Spin conditions in density-matrix bounds: isodiazene (H₂NN), (6e, 6o)

The model geometry, chosen for the triplet, is Cs, with these bond lengths in Å: N1–N2 1.33; N1–H1, N1–H2 1.02. Angles: H1–N1–H2 111°, H1–N1–N2 114°. H is the Coulomb Hamiltonian of 6 electrons in the 6 natural orbitals of a CASSCF/cc-pVDZ solution, averaged equally over ³A″ and ¹A′, with 5 inner orbitals (5 a′) kept full. This finite model is defined by its integrals in double precision, and its lower bounds say nothing about the continuum.

Orbitals (Cs labels; main atomic weights):
1 (a′): σ(N–H); N1 2p 42%, H 1s 33%
2 (a″): σ(N–H); N1 2p 60%, H 1s 36%
3 (a″): N2 2p
4 (a′): π*(N1–N2); N2 2p 84%, N1 2p 13%
5 (a′): σ*(N–H); H 1s 55%, N1 2s 21%
6 (a″): σ*(N–H); H 1s 57%, N1 2p 36%

The determinant Φ with occupations |221100⟩ and unpaired spins up lies at −109.9851 hartree. E is H's lowest triplet eigenvalue, in millihartree (mEh) from there, and −E will be called the correlation energy. How much does each way of imposing the spin tighten the lower bound, and can the bounds order the triplet and the singlet of this H?

Energy bounds are rounded outwards (lower ones down, upper ones up). The gaps and percentages that follow come from the printed numbers.

⟨H⟩ is linear in the one- and two-electron density matrices (the moments), so its minimum under conditions that every state obeys is a lower bound, here certified in interval arithmetic. The minimizing moments are called the optimum. With annihilators a, occupations n = a†a and their total N, ⟨B†B⟩ ≥ 0 for any linear combination B of monomials aa (D), a†a† (Q) or a†a (G). For aaa (T1) or a†aa (T2), the three-electron terms cancel in ⟨B†B + BB†⟩ ≥ 0. T2′ is ⟨B†B + CC†⟩ ≥ 0, where C is of type a†aa and B adds single annihilators to it.

Full CI (99 ³A″ functions) gives a state Ψ with the leading weights |221100⟩ 0.980, |111111⟩ 0.0075, |201102⟩ 0.0045, |021120⟩ 0.0040, |201120⟩ 0.0011, |021102⟩ 0.00042 and occupations 1.982, 1.980, 1.000, 1.000, 0.020, 0.019. Ψ proves E ≤ −42.279 and is numerically exact, so a lower bound's gap to that is its own slack. The lowest singlet (¹A′, led by |222000⟩ 0.924, |220200⟩ 0.056) is at most −13.096, the lowest quintet (⁵A″, led by |211101⟩ 0.685, |121110⟩ 0.304) is at most 731.3 and the lowest septet (⁷A″, led by |111111⟩ 1.00) is at most 1529.0.

With only ⟨X(N − 6)⟩ = 0, for X = 1 or a†a, every spin is admitted. ⟨X(S_z − 1)⟩ = 0 admits every S ≥ 1. ⟨S²⟩ = 2 on spin-averaged moments admits mixtures, such as 2/3 singlet and 1/3 quintet (2/3×0 + 1/3×6 = 2). Those trial states give 2/3×(−13.096) + 1/3×731.3 ≈ 235.0, which is above E, so this mixture does no harm. One can also fix ⟨S²⟩ together with any S_z of the triplet. In the top component, S_z = 1, which is Ψ's and has 4 ↑ and 2 ↓ electrons, ⟨S₋S₊⟩ = 2 − 1×2 = 0, so ⟨XS₊⟩ = 0 as well.

Lower bounds on E, with gaps over the correlation energy:
imposed | moments | DQG | DQG+T1 | DQG+T1+T2′ | seconds | ⟨S²⟩ at DQG
no spin | 201 | −48.34 (14%) | −43.933 (3.9%) | −42.417 (0.33%) | 0.1/0.2/0.9 | 1.91
S², averaged | 201 | −47.98 (13%) | −43.535 (3.0%) | −42.414 (0.32%) | 0.09/0.2/0.9 | 2.00
S_z = 1 alone | 498 | −43.653 (3.2%) | −42.423 (0.34%) | −42.296 (0.040%) | 0.4/0.7/4.0 | 2.00
S², S_z = 0 | 498 | −47.33 (12%) | −43.165 (2.1%) | −42.398 (0.28%) | 0.4/0.7/4.3 | 2.00
S², S_z = 1, S₊ | 498 | −43.626 (3.2%) | −42.421 (0.34%) | −42.296 (0.040%) | 0.5/0.8/4.2 | 2.00

The top component closes 76% of the averaged DQG gap.

Even in the top component, the DQG optimum violates T1, for example on orbitals 2 [σ(N–H)] and 5, 6 [σ*(N–H)]. Take B₁ = a₅↓a₅↑a₂↑ and B₂ = a₆↓a₆↑a₂↑ (braces are anticommutators).
rounded mean of | Ψ | DQG
{B₁†, B₁} = n₂↑n₅↑n₅↓ + (1−n₂↑)(1−n₅↑)(1−n₅↓) = 1 − n₂↑ − n₅↑ − n₅↓ + n₂↑n₅↑ + n₂↑n₅↓ + n₅↑n₅↓ | 0.0091 | 0.0098
{B₂†, B₂} = n₂↑n₆↑n₆↓ + (1−n₂↑)(1−n₆↑)(1−n₆↓) | 0.0019 | 0.0005
{B₁†, B₂} = [n₂↑ + (1−n₂↑)]a†₅↑a†₅↓a₆↓a₆↑ = a†₅↑a†₅↓a₆↓a₆↑ | 0.0038 | 0.0037
In the last column the cross term's size exceeds the Cauchy–Schwarz limit √(0.0098×0.0005) = 0.0022. For B = B₁ − 2B₂, ⟨B†B + BB†⟩ = 0.0098 + 4×0.0005 − 4×0.0037 = −0.0030, against 0.0015 in Ψ. Alone, this 2×2 block gives E ≥ −43.595, closing 2.3% of the gap.

There too, the DQG optimum violates T2, for example on orbitals 1 [σ(N–H)] and 5, 6 [σ*(N–H)]. Take B₁ = a†₅↑a₆↓a₁↓ and B₂ = a†₆↑a₅↓a₁↓.
rounded mean of | Ψ | DQG
{B₁†, B₁} = n₁↓(1−n₅↑)n₆↓ + (1−n₁↓)n₅↑(1−n₆↓) = n₅↑ − n₁↓n₅↑ + n₁↓n₆↓ − n₅↑n₆↓ | 0.0093 | 0.0107
{B₂†, B₂} = n₁↓n₅↓(1−n₆↑) + (1−n₁↓)(1−n₅↓)n₆↑ | 0.0018 | 0.0003
{B₁†, B₂} = −[n₁↓ + (1−n₁↓)]a†₆↑a†₆↓a₅↓a₅↑ = −a†₆↑a†₆↓a₅↓a₅↑ | −0.0038 | −0.0037
In the last column the cross term's size exceeds the Cauchy–Schwarz limit √(0.0107×0.0003) = 0.0018. For B = B₁ + 2B₂, ⟨B†B + BB†⟩ = 0.0107 + 4×0.0003 − 4×0.0037 = −0.0029, against 0.0013 in Ψ. Alone, this 2×2 block gives E ≥ −43.591, closing 2.6% of the gap.

With averaged moments, the DQG optimum violates T1, for example on orbitals 1 [σ(N–H)], 4 [π*(N1–N2)] and 5 [σ*(N–H)]. Take B₁ = a₅↑a₄↓a₁↑ and B₂ = a₅↓a₄↑a₁↑.
rounded mean of | averaged Ψ | DQG
{B₁†, B₁} = n₁↑n₄↓n₅↑ + (1−n₁↑)(1−n₄↓)(1−n₅↑) = 1 − n₁↑ − n₄↓ − n₅↑ + n₁↑n₄↓ + n₁↑n₅↑ + n₄↓n₅↑ | 0.0019 | 0.0004
{B₂†, B₂} = n₁↑n₄↑n₅↓ + (1−n₁↑)(1−n₄↑)(1−n₅↓) | 0.0039 | −0.0006
{B₁†, B₂} = [n₁↑ + (1−n₁↑)]a†₄↓a†₅↑a₅↓a₄↑ = a†₄↓a†₅↑a₅↓a₄↑ | 0.0000 | 0.0030
The last column's −0.0006 for B₂ is already impossible, and the cross term makes it worse. For B = B₁ − B₂, ⟨B†B + BB†⟩ = 0.0004 − 0.0006 − 2×0.0030 = −0.0062, against 0.0058 in the averaged Ψ.

The singlet is bounded with averaged moments and ⟨S²⟩ = 0. With the top component's bounds and the two trial energies, that encloses its height above the triplet.
conditions | singlet ≥ | at least | at most
DQG | −18.75 | −18.75 − (−42.279) = 23.529 | −13.096 − (−43.626) = 30.530
DQG+T1 | −14.041 | −14.041 − (−42.279) = 28.238 | −13.096 − (−42.421) = 29.325
DQG+T1+T2′ | −13.185 | −13.185 − (−42.279) = 29.094 | −13.096 − (−42.296) = 29.200
DQG proves that the triplet is the lower of the two in these orbitals, and the last rung pins the splitting to a width of 0.106, or 0.36% of the trial energies' difference.